Charge transfer with four strictly correlated electrons on 8 sites of a square lattice

A finite lattice model has four electrons, at most one per site. The sites are A (0,0), B (1,0), C (0,1), D (1,1), E (2,1), F (1,2), G (1,3), H (2,3):

  A B
  C D E
    F
    G H

The Coulomb pair energy 100/r is rounded to w = 100, 71, 50, 45, 35, 33, 32, 28 at squared distances r² = 1, 2, 4, 5, 8, 9, 10, 13. For 0 ≤ x ≤ 0.85 the mean occupations are ρ = A x, B 0.4, C 0.9 − x, D 1 − x, E 0.6, F 0.3, G 0.15 + x, H 0.65. A plan is a mixture of configurations (lists of occupied sites) with these means, and V(x) is the least mean repulsion of any plan.

The pair energies are
    B   C   D   E   F   G   H
A 100 100  71  45  45  32  28
B      71 100  71  50  33  32
C         100  50  71  45  35
D             100 100  50  45
E                  71  45  50
F                     100  71
G                         100

Lower bounds. For a potential u on the sites, let c be the least of repulsion minus summed u over the 70 configurations. Averaging over a plan gives V(x) ≥ c + Σ u_i ρ_i(x), a line of slope u_A + u_G − u_C − u_D. Each u below is optimal at the stated x, and a configuration that attains c is in brackets.
1. At x = 0, u = (37, 75, 94, 180, 72, 109, 10, 0) has c = 432 − 398 = 34 (ADEF) and Σuρ = 372 − 227x, so V ≥ 406 − 227x.
2. At x = 0.85, u = (6, 37, 0, 41, 15, 54, 50, 16) has c = 360 − 147 = 213 (ABFG) and Σuρ = 98.9 + 15x, so V ≥ 311.9 + 15x.
3. Lines 1 and 2 cross at x ≈ 0.39, where u = (0, 34, 43, 105, 52, 73, 41, 35) has c = 343 − 198 = 145 (ADEG) and Σuρ = 239.3 − 107x, so V ≥ 384.3 − 107x.
4. Lines 1 and 3 cross at x ≈ 0.18, where u = (19, 57, 66, 134, 54, 81, 10, 0) has c = 343 − 217 = 126 (ADEG) and Σuρ = 274.4 − 171x, so V ≥ 400.4 − 171x.
5. Lines 2 and 3 cross at x ≈ 0.59, where u = (0, 34, 38, 100, 52, 93, 61, 35) has c = 343 − 213 = 130 (ADEG) and Σuρ = 238.8 − 77x, so V ≥ 368.8 − 77x.
6. Lines 3 and 4 cross at x ≈ 0.25, where u = (0, 38, 47, 115, 35, 62, 24, 14) has c = 343 − 174 = 169 (ADEG) and Σuρ = 224.8 − 138x, so V ≥ 393.8 − 138x.
7. Lines 3 and 5 cross at x ≈ 0.52, where u = (0, 34, 38, 100, 52, 73, 41, 35) has c = 343 − 193 = 150 (ADEG) and Σuρ = 229.8 − 97x, so V ≥ 379.8 − 97x.
8. Lines 2 and 5 cross at x ≈ 0.62, where u = (11, 43, 0, 54, 27, 55, 44, 16) has c = 326 − 125 = 201 (ABEG) and Σuρ = 120.9 + x, so V ≥ 321.9 + x.
9. Lines 3 and 6 cross at x ≈ 0.31, where u = (0, 34, 47, 109, 52, 77, 45, 35) has c = 343 − 206 = 137 (ADEG) and Σuρ = 248.7 − 111x, so V ≥ 385.7 − 111x.
10. Lines 5 and 8 cross at x ≈ 0.60, where u = (11, 45, 0, 58, 29, 55, 42, 16) has c = 326 − 127 = 199 (ABEG) and Σuρ = 126.6 − 5x, so V ≥ 325.6 − 5x.
11. Lines 2 and 8 cross at x ≈ 0.71, where u = (11, 42, 0, 52, 26, 54, 44, 16) has c = 326 − 123 = 203 (ABEG) and Σuρ = 117.6 + 3x, so V ≥ 320.6 + 3x.

Upper bounds. At both ends, and wherever the highest line changes, a plan attains it:
x = 0: 0.45 CDEH + 0.2 BCDF + 0.15 CDEG + 0.1 BCDH + 0.1 BDFH costs 0.45·380 + 0.2·492 + 0.15·390 + 0.1·383 + 0.1·398 = 406.
Lines 1 and 4, x = 5.6/56 = 0.1: 0.25 CDEG + 0.25 CDEH + 0.2 BCDH + 0.1 ADFH + 0.1 BCEF + 0.1 BDFH costs 0.25·390 + 0.25·380 + 0.2·383 + 0.1·360 + 0.1·384 + 0.1·398 = 383.3.
Lines 4 and 6, x = 6.6/33 = 0.2: 0.25 CDEH + 0.2 ADEG + 0.2 BCFH + 0.15 CDEG + 0.1 BCDH + 0.1 BDFH costs 0.25·380 + 0.2·343 + 0.2·330 + 0.15·390 + 0.1·383 + 0.1·398 = 366.2.
Lines 6 and 9, x = 8.1/27 = 0.3: 0.3 ADEG + 0.3 BCFH + 0.25 CDEH + 0.1 BDGH + 0.05 CDEG costs 0.3·343 + 0.3·330 + 0.25·380 + 0.1·360 + 0.05·390 = 352.4.
Lines 9 and 3, x = 1.4/4 = 0.35: 0.3 ADEG + 0.25 BCFH + 0.2 CDEH + 0.1 BDGH + 0.05 ADGH + 0.05 BCEG + 0.05 CEFH costs 0.3·343 + 0.25·330 + 0.2·380 + 0.1·360 + 0.05·326 + 0.05·315 + 0.05·348 = 346.85.
Lines 3 and 7, x = 4.5/10 = 0.45: 0.3 ADEG + 0.15 ADGH + 0.15 BCFH + 0.15 CEFH + 0.1 BCEH + 0.1 BDGH + 0.05 BCEG costs 0.3·343 + 0.15·326 + 0.15·330 + 0.15·348 + 0.1·309 + 0.1·360 + 0.05·315 = 336.15.
Lines 7 and 5, x = 11/20 = 0.55: 0.25 ADGH + 0.25 BCEG + 0.2 AEFH + 0.1 ADEG + 0.1 BDGH + 0.05 BCFH + 0.05 CEFH costs 0.25·326 + 0.25·315 + 0.2·310 + 0.1·343 + 0.1·360 + 0.05·330 + 0.05·348 = 326.45.
Lines 5 and 10, x = 43.2/72 = 0.6: 0.35 ADGH + 0.3 BCEG + 0.25 AEFH + 0.05 BDGH + 0.05 BEFG costs 0.35·326 + 0.3·315 + 0.25·310 + 0.05·360 + 0.05·370 = 322.6.
Lines 10 and 8, x = 3.7/6 = 37/60: 23/60 ADGH + 17/60 BCEG + 13/60 AEFH + 1/15 BEFG + 1/30 BEGH + 1/60 ABFH costs (23/60)·326 + (17/60)·315 + (13/60)·310 + (1/15)·370 + (1/30)·331 + (1/60)·326 = 19351/60.
Lines 8 and 11, x = 1.3/2 = 0.65: 0.35 ADGH + 0.25 BCEG + 0.15 AEFH + 0.1 AEFG + 0.1 BEGH + 0.05 ABFH costs 0.35·326 + 0.25·315 + 0.15·310 + 0.1·338 + 0.1·331 + 0.05·326 = 322.55.
Lines 11 and 2, x = 8.7/12 = 0.725: 0.275 ADGH + 0.175 AEFG + 0.175 BCEG + 0.15 AEGH + 0.125 ABFH + 0.1 BEGH costs 0.275·326 + 0.175·338 + 0.175·315 + 0.15·300 + 0.125·326 + 0.1·331 = 322.775.
x = 0.85: 0.4 AEGH + 0.25 ABFG + 0.15 ADGH + 0.1 BEGH + 0.05 AEFG + 0.05 BCEG costs 0.4·300 + 0.25·360 + 0.15·326 + 0.1·331 + 0.05·338 + 0.05·315 = 324.65.
Mixing neighbouring plans attains it in between, so V is exact throughout. Its greatest sag below its end-to-end chord is 26.91, and relative to that the largest gap was 93% with 2 lines, 17% with 3, 8.6% with 4, 6.3% with 5, 5.0% with 6 or 7, 0.65% with 8 and 0.48% with 9 or 10.

At a kink two potentials are optimal, so their difference stops a combination of counts n from fluctuating:
x | slope | in every optimal plan
0.1 | −227 → −171 | 9n(GH) − 5n(CF) − 14n(D) = −10, and also n(CDF) = 2
0.2 | −171 → −138 | n(GH) = 1
0.3 | −138 → −111 | 21n(GH) + 17n(E) + 15n(F) − 4n(B) − 6n(D) = 32, and also n(DF) = 1
0.35 | −111 → −107 | n(ABEH) = 2
0.45 | −107 → −97 | n(CD) = 1
0.55 | −97 → −77 | n(FG) = 1
0.6 | −77 → −5 | 49n(AB) + 19n(GH) + 15n(E) − 4n(D) = 83, and also n(AB) = 1
37/60 | −5 → 1 | n(G) − n(BE) − 2n(D) = −1
0.65 | 1 → 3 | 2n(D) + n(BEF) = 2
0.725 | 3 → 15 | 6n(G) − 5n(AB) − 11n(DE) = −10, and also n(ABG) = 2
For any bias b between −77 and −5, V(x) − bx is least at x = 0.6.